Energy bounds for the spin-½ Heisenberg chain with bonds from the substitution A → AB, B → AAB

An infinite chain has spins Sₙ of length ½ (ħ = 1). A bond of type A adds Sₙ·Sₙ₊₁ to H, and one of type B adds −Sₙ·Sₙ₊₁. The letters are those of the infinite word that A → AB, B → AAB generates. Bound the ground-state energy per site, e.

Bounds are rounded outwards (lower ones down, upper ones up). Gaps come from the printed bounds.

The word begins ABAABABABAABABAABABAABAB. The letter counts transform by [[1, 2], [1, 1]], with leading eigenvalue 1 + √2, so A and B have frequencies 2 − √2 and −1 + √2. Counting longer words in the substituted ones gives theirs likewise. Share each term equally among the windows of three spins that hold it. H is the sum of the windows' operators, so e is at least the mean of their lowest levels.

bonds | frequency | operator | lowest level
AA | 3 − 2√2 | 0.5 S₁·S₂ + 0.5 S₂·S₃ | −0.5
AB | −1 + √2 | 0.5 S₁·S₂ − 0.5 S₂·S₃ | −√3/4 ≈ −0.43301
BA | −1 + √2 | −0.5 S₁·S₂ + 0.5 S₂·S₃ | −√3/4 ≈ −0.43301

So e ≥ −0.4446.

On four spins equal shares give −0.4414. Shares may depend on the word, if they still add up along the chain. These optimized and rounded ones do better:

bonds | frequency | operator | lowest level
AAB | 3 − 2√2 | 0.5 S₁·S₂ + 0.5 S₂·S₃ − 0.5 S₃·S₄ | −0.6008
ABA | −1 + √2 | 0 | 0
BAA | 3 − 2√2 | −0.5 S₁·S₂ + 0.5 S₂·S₃ + 0.5 S₃·S₄ | −0.6008
BAB | −4 + 3√2 | −0.5 S₁·S₂ + S₂·S₃ − 0.5 S₃·S₄ | −√3/2 ≈ −0.8660

So e ≥ −0.4163.

On five spins equal shares give −0.4233. These optimized and rounded ones do better:

bonds | frequency | operator | lowest level
AABA | 3 − 2√2 | 0.25 S₁·S₂ + 0.3 S₂·S₃ − 0.25 S₃·S₄ + 0.05 S₄·S₅ | −0.3505
ABAA | 3 − 2√2 | 0.05 S₁·S₂ − 0.25 S₂·S₃ + 0.3 S₃·S₄ + 0.25 S₄·S₅ | −0.3505
ABAB | −4 + 3√2 | 0.05 S₁·S₂ − 0.25 S₂·S₃ + 0.45 S₃·S₄ − 0.25 S₄·S₅ | −0.4175
BAAB | 3 − 2√2 | −0.25 S₁·S₂ + 0.4 S₂·S₃ + 0.4 S₃·S₄ − 0.25 S₄·S₅ | −(4 + √249)/40 ≈ −0.4945
BABA | −4 + 3√2 | −0.25 S₁·S₂ + 0.45 S₂·S₃ − 0.25 S₃·S₄ + 0.05 S₄·S₅ | −0.4175

So e ≥ −0.4078.

From above, cut the chain into blocks in symmetrized ground states, so that cut bonds average to zero. For example, open blocks have ground energies −0.750 for A, −0.250 for B, −1.202 for AAB, −1.573 for ABA and −1.073 for BAB. Optimized cuts give e ≤ −0.310 for blocks of up to 2 spins, −0.358 for 4, −0.371 for 6, −0.379 for 8, −0.384 for 10, −0.385 for 12 and −0.3870 for 14. With up to six, the main blocks are ABAA (43% of the spins), AABA (43%) and ABA (14%). After 8 substitutions A and B become blocks of 985 and 1393 spins that tile the chain with the frequencies of A and B. On them, matrix-product states of bond dimension 16 have energies of at most −388.37 and −549.30, so the mean energy over the mean length gives e ≤ −0.3943.

In the optimized lower bounds below, each window may pass to the next any operator on their common spins, which can beat the shares printed above. A gap is the distance to −0.3943, as a fraction of |e| ≈ 0.3943.

spins | words | equal shares | gap | optimized | gap | time
3 | 3 | −0.4446 | 13% | −0.4446 | 13% | 0.1 s
4 | 4 | −0.4414 | 12% | −0.415 | 5.2% | 0.2 s
5 | 5 | −0.4233 | 7.4% | −0.4043 | 2.5% | 0.3 s
6 | 6 | −0.422 | 7.0% | −0.4019 | 1.9% | 0.6 s
7 | 7 | −0.415 | 5.2% | −0.3988 | 1.1% | 0.8 s
8 | 8 | −0.414 | 5.0% | −0.3964 | 0.53% | 3 s

Hence −0.3964 ≤ e ≤ −0.3943. The lower bound comes from the optimized windows of eight spins in this table, by a separate certificate that is not printed.